A two-dimensional donor near a hard wall

Let r₁ and r₂ be the distances from z = −3 and z = 3 on the axis. An electron is kept to z > 0, with ψ = 0 on the boundary and H = −½∇² − 1/r₂, in effective atomic units. Enclose E, the lowest level that is odd in y, in the continuum (y, z) plane.

Bounds are rounded outwards (lower ones down, upper ones up), as are the least and greatest ratios before they are added. Gaps come from the printed numbers.

Removing the wall gives E ≥ −2/9. Moving it up to the nucleus instead gives E ≤ −2/25.

With ξ, η = (r₁ ± r₂)/6 and ψ = y f(ξ)g(η), 2r₁r₂(H − ε)ψ/ψ = α(ξ) + β(η), where
  αf = (1 − ξ²)f″ − 3ξf′ − (18εξ² + 6ξ)f,
  βg = (η² − 1)g″ + 3ηg′ + (18εη² − 6η)g.
For positive f and g that vanish at the wall, min α + min β ≥ 0 proves E ≥ ε, and max α + max β ≤ 0 proves E ≤ ε, since (H − ε)ψ/ψ then has one sign (Barta). Write ε = −p²/18. Put t = (ξ − 1)/(ξ + 1) in f and η = 1 − t in g, with derivatives in t from now on. The form f = e^(−pξ)(ξ + 1)^σ u(t), with σ = 3/p − 1.5, keeps α bounded. When a quotient's numerator and denominator are expanded in t^j(1 − t)^(n − j), it is a weighted mean of the ratios of their coefficients.

At p = 1.92:
  αu = −(t − 2t² + t³)u″ − (1.5 − 9.555t + 0.375t²)u′ + (3.35265 − 0.03515625t)u,
  u = 113 + t,
  α = (377.34945 + 8.93499375t − 0.41015625t²)/(113 + t),
  with ratios 377.34945/113 ≈ 3.3394, 763.63389375/227 ≈ 3.3640, 385.8742875/114 ≈ 3.3849.
  βg = −(2t − t²)g″ − (3 − 3t)g′ − (9.6864 − 13.3728t + 3.6864t²)g, and a finite β needs g″(1) = 0,
  g = (1 − t)(42 − 48t + 40t² − 22t³ + 13t⁴ − 6t⁵ + 2t⁶) = 42 − 90t + 88t² − 62t³ + 35t⁴ − 19t⁵ + 8t⁶ − 2t⁷,
  β = (−136.8288 + 146.6048t − 58.1792t² − 139.04t³ + 253.4192t⁴ − 154.9344t⁵ − 21.5328t⁶ + 48.864t⁷ − 7.3728t⁸)/(42 − 48t + 40t² − 22t³ + 13t⁴ − 6t⁵ + 2t⁶),
  with ratios −136.8288/42 ≈ −3.2578, −948.0256/288 ≈ −3.2918, −2863.152/880 ≈ −3.2536, −5071.8272/1562 ≈ −3.2470, −5761.3168/1763 ≈ −3.2679, −4226.4864/1298 ≈ −3.2562, −1981.4144/610 ≈ −3.2482, −558/168 ≈ −3.3214, −69/21 ≈ −3.2857.
Since 3.339 − 3.322 > 0, E ≥ −0.20480.

At p = 1.89:
  7938αu = −(7938t − 15876t² + 7938t³)u″ − (11907 − 74501.28t + 2583t²)u′ + (24696.2898 − 407t)u,
  u = 169 + t,
  α = (4161765.9762 + 30414.5698t − 2990t²)/[7938(169 + t)],
  with ratios 4161765.9762/1341522 ≈ 3.1023, 8353946.5222/2690982 ≈ 3.1044, 4189190.546/1349460 ≈ 3.1043.
  βg = −(2t − t²)g″ − (3 − 3t)g′ − (9.5721 − 13.1442t + 3.5721t²)g,
  g = (1 − t)(38 − 43t + 33t² − 11t³ + 2t⁵) = 38 − 81t + 76t² − 44t³ + 11t⁴ + 2t⁵ − 2t⁶,
  β = (−120.7398 + 151.0799t − 244.8197t² + 408.652t³ − 392.4655t⁴ + 116.1489t⁵ + 26.2884t⁶ − 7.1442t⁷)/(38 − 43t + 33t² − 11t³ + 2t⁵),
  with ratios −120.7398/38 ≈ −3.1774, −694.0987/223 ≈ −3.1126, −1873.8761/573 ≈ −3.2703, −2775.141/839 ≈ −3.3077, −2410.3495/756 ≈ −3.1883, −1326.8699/419 ≈ −3.1668, −447/133 ≈ −3.3609, −63/19 ≈ −3.3158.
Since 3.105 − 3.112 < 0, E ≤ −0.19845.

Polynomials fitted to flatten α and β do better, and are checked exactly. Numerical solutions guide the fits and each ε. The ranges are taken at ε ≈ E, and gaps are relative to the free level's binding 2/9.
degree | range of α | range of β | lower | upper | relative gap | seconds
2 | 2.1e-5 | 9.6 | −0.45 | −0.03 | 1.9 | 0.2
3 | 1.1e-6 | 0.79 | −0.228 | −0.186 | 0.19 | 0.3
4 | 7.4e-8 | 0.78 | −0.220 | −0.188 | 0.14 | 0.2
6 | 7.0e-10 | 0.027 | −0.2024 | −0.2013 | 0.0050 | 0.2
8 | 1.1e-11 | 0.0011 | −0.201883 | −0.201841 | 1.9e-4 | 0.2
11 | 3.9e-14 | 9.0e-6 | −0.20186232 | −0.20186199 | 1.5e-6 | 0.2
15 | 3.8e-15 | 1.2e-8 | −0.20186215632 | −0.20186215585 | 2.1e-9 | 0.3
α and β approach the separation constants 3.235 and −3.235 (uncertified).

Varying the nucleus's z:
nucleus's z | lower | upper
2.1 | −0.17442 | −0.17441
2.7 | −0.19496 | −0.19495
3 | −0.20187 | −0.20186
4.2 | −0.21615 | −0.21614